The ground-state spin of Cr₇ as a pair of butterflies sharing a body site

All 7 sites are Cr³⁺ (s = 3/2). H = Σ J Sᵢ·Sⱼ over 10 bonds (model values, cm⁻¹):
J = 16 on 1–2, 2–3
J = 8 on 1–4, 1–5, 2–4, 2–5, 2–6, 2–7, 3–6, 3–7
Without diagonalizing, which total spin from 1/2 to 21/2 has the least energy E(S)? M is the total Sᶻ.

Bounds are rounded outwards (lower ones down, upper ones up). Differences and the percentage come from the printed bounds.

Lieb–Mattis fails on the loop 1–2–4–1, with its 3 antiferromagnetic bonds. A best collinear state turns 2 down and frustrates 1–4, 1–5, 3–6, 3–7, for an energy −216 + 2×72 = −72 and |M| = 15/2. Others tie with it at |M| = 3/2 and 9/2.

S(A) sums the spins on the sites A, and a ⊗ b → c gives the sizes of two spins and of their sum. In a coupled state Sᵢ acts as gᵢS(A) (projection theorem), with g = 1 at first. Joining A to B adds the energy K times the product S(A)·S(B), where K = Σ J gᵢgⱼ over the bonds between them:
  Align S(1,6,7) to 9/2: g = 1/3.
  Align S(3,4,5) to 9/2: g = 1/3.
  S(1,6,7) with S(3,4,5), 9/2 ⊗ 9/2 → 4: product (20 − 24.75 − 24.75)/2 = −14.75, K = 4×8×(1/3)×(1/3) = 32/9, energy −472/9; g scales by 1/2 and 1/2.
  S(1,3…7) with S₂, 4 ⊗ 3/2 → 5/2: product (8.75 − 20 − 3.75)/2 = −7.5, K = 2×16×(1/6) + 4×8×(1/6) = 32/3, energy −80.
So min E ≤ −472/9 − 80 = −1192/9, with S = 5/2. A matrix-product state certifies E(7/2) ≤ −142.52. Any sector with a lower bound above that is out.

Split H − 28.5M into solvable pieces, whose minima add up to a lower bound. M′ is a piece's own M:
  3 S₁·S(4,5) − 13.5M′ is least at 3/2 ⊗ 3 → 7/2: 3×0 − 13.5×(7/2) = −47.25; likewise S₃·S(6,7)
  S₂·S(1,3,4) is least at 3/2 ⊗ 9/2 → 3: −8.25; likewise S₂·S(1,3,5), S₂·S(1,3,6) and S₂·S(1,3,7)
  2 S₂·S(1,3…7) is least at 3/2 ⊗ 9 → 15/2: 2×(−15) = −30
  2.5 S(1,2,4)² − 7.5M′ is least at spin 1/2: 2.5×0.75 − 7.5×(1/2) = −1.875; likewise S(1,2,5)², S(2,3,6)² and S(2,3,7)²
Bonds in several pieces get their full J: 2×5 + 2 + 4×1 = 16 on 1–2; 5 + 3 = 8 on 1–4; 5 + 2 + 1 = 8 on 2–4 (and bonds equivalent by symmetry). The pieces' fields total 13.5 + 2×7.5 = 28.5 on 1, 3; 4×7.5 = 30 on 2; 13.5 + 7.5 = 21 on 4, 5, 6, 7. The field missing or in excess on single spins costs at most 1.5×(3/2) + 4×7.5×(3/2) = 47.25. Subtract the squares' s(s+1) terms, 112.5. The sum is −2×47.25 − 4×8.25 − 30 − 4×1.875 − 47.25 − 112.5 = −324.75, so at M = S, E(S) ≥ −324.75 + 28.5S. That reaches −142.52 at S ≈ 6.39, and excludes S ≥ 13/2.

A moment bound minimizes ⟨H⟩ requiring only ⟨O†O⟩ ≥ 0 for spin polynomials O of a given degree (at degree 3, scalars and vectors on connected sites), and that S² acts as S(S+1) in the moments used. Optimality adds two facts about a sector's lowest state: ⟨[H, Sᵢ·Sⱼ×Sₖ]⟩ = 0, and ⟨[O, [H, O]]⟩ ≥ 0 for O = Σ c Sᵢ·Sⱼ. Certified bounds on E(S) (costs are for S = 7/2), with a dash where one wasn't run:
S | multiplets | degree 1 (7 moments, <0.1 s) ≥ | degree 2 (61, <0.1 s) ≥ | + optimality (61, <0.1 s) ≥ | + degree 3 (219, 0.3 s) ≥ | trial ≤
1/2 | 210 | −170.80 | −138.97 | – | – | –
3/2 | 364 | −175.81 | −142.58 | −142.32 | – | –
5/2 | 426 | −178.98 | −145.16 | −144.84 | −142.17 | −141.21
7/2 | 400 | −180.01 | −145.51 | −145.32 | −142.98 | −142.52
9/2 | 315 | −180.01 | −140.18 | −139.98 | −138.22 | −137.15
11/2 | 210 | −177.34 | −128.43 | – | – | –
The spins not listed are already excluded.

Degree 1 removes none; degree 2 removes S = 1/2, 9/2 and 11/2; optimality removes S = 3/2; degree 3 removes S = 5/2. E(7/2) is enclosed to 0.46 cm⁻¹ (0.32% of 142.52). So the ground state has S = 7/2, and not the collinear 3/2, 9/2 or 15/2. The lowest level of another spin lies between −142.32 + 142.52 = 0.2 and −141.21 + 142.98 = 1.77 cm⁻¹ higher.

Uncertified mean ⟨Sᶻᵢ⟩ at M = S = 7/2 in the last relaxation (trial state in brackets): −0.18 (−0.19) on {1,3}, −0.80 (−0.81) on {2}, 1.16 (1.18) on {4,5,6,7}. Over all sites they add up to M, apart from rounding.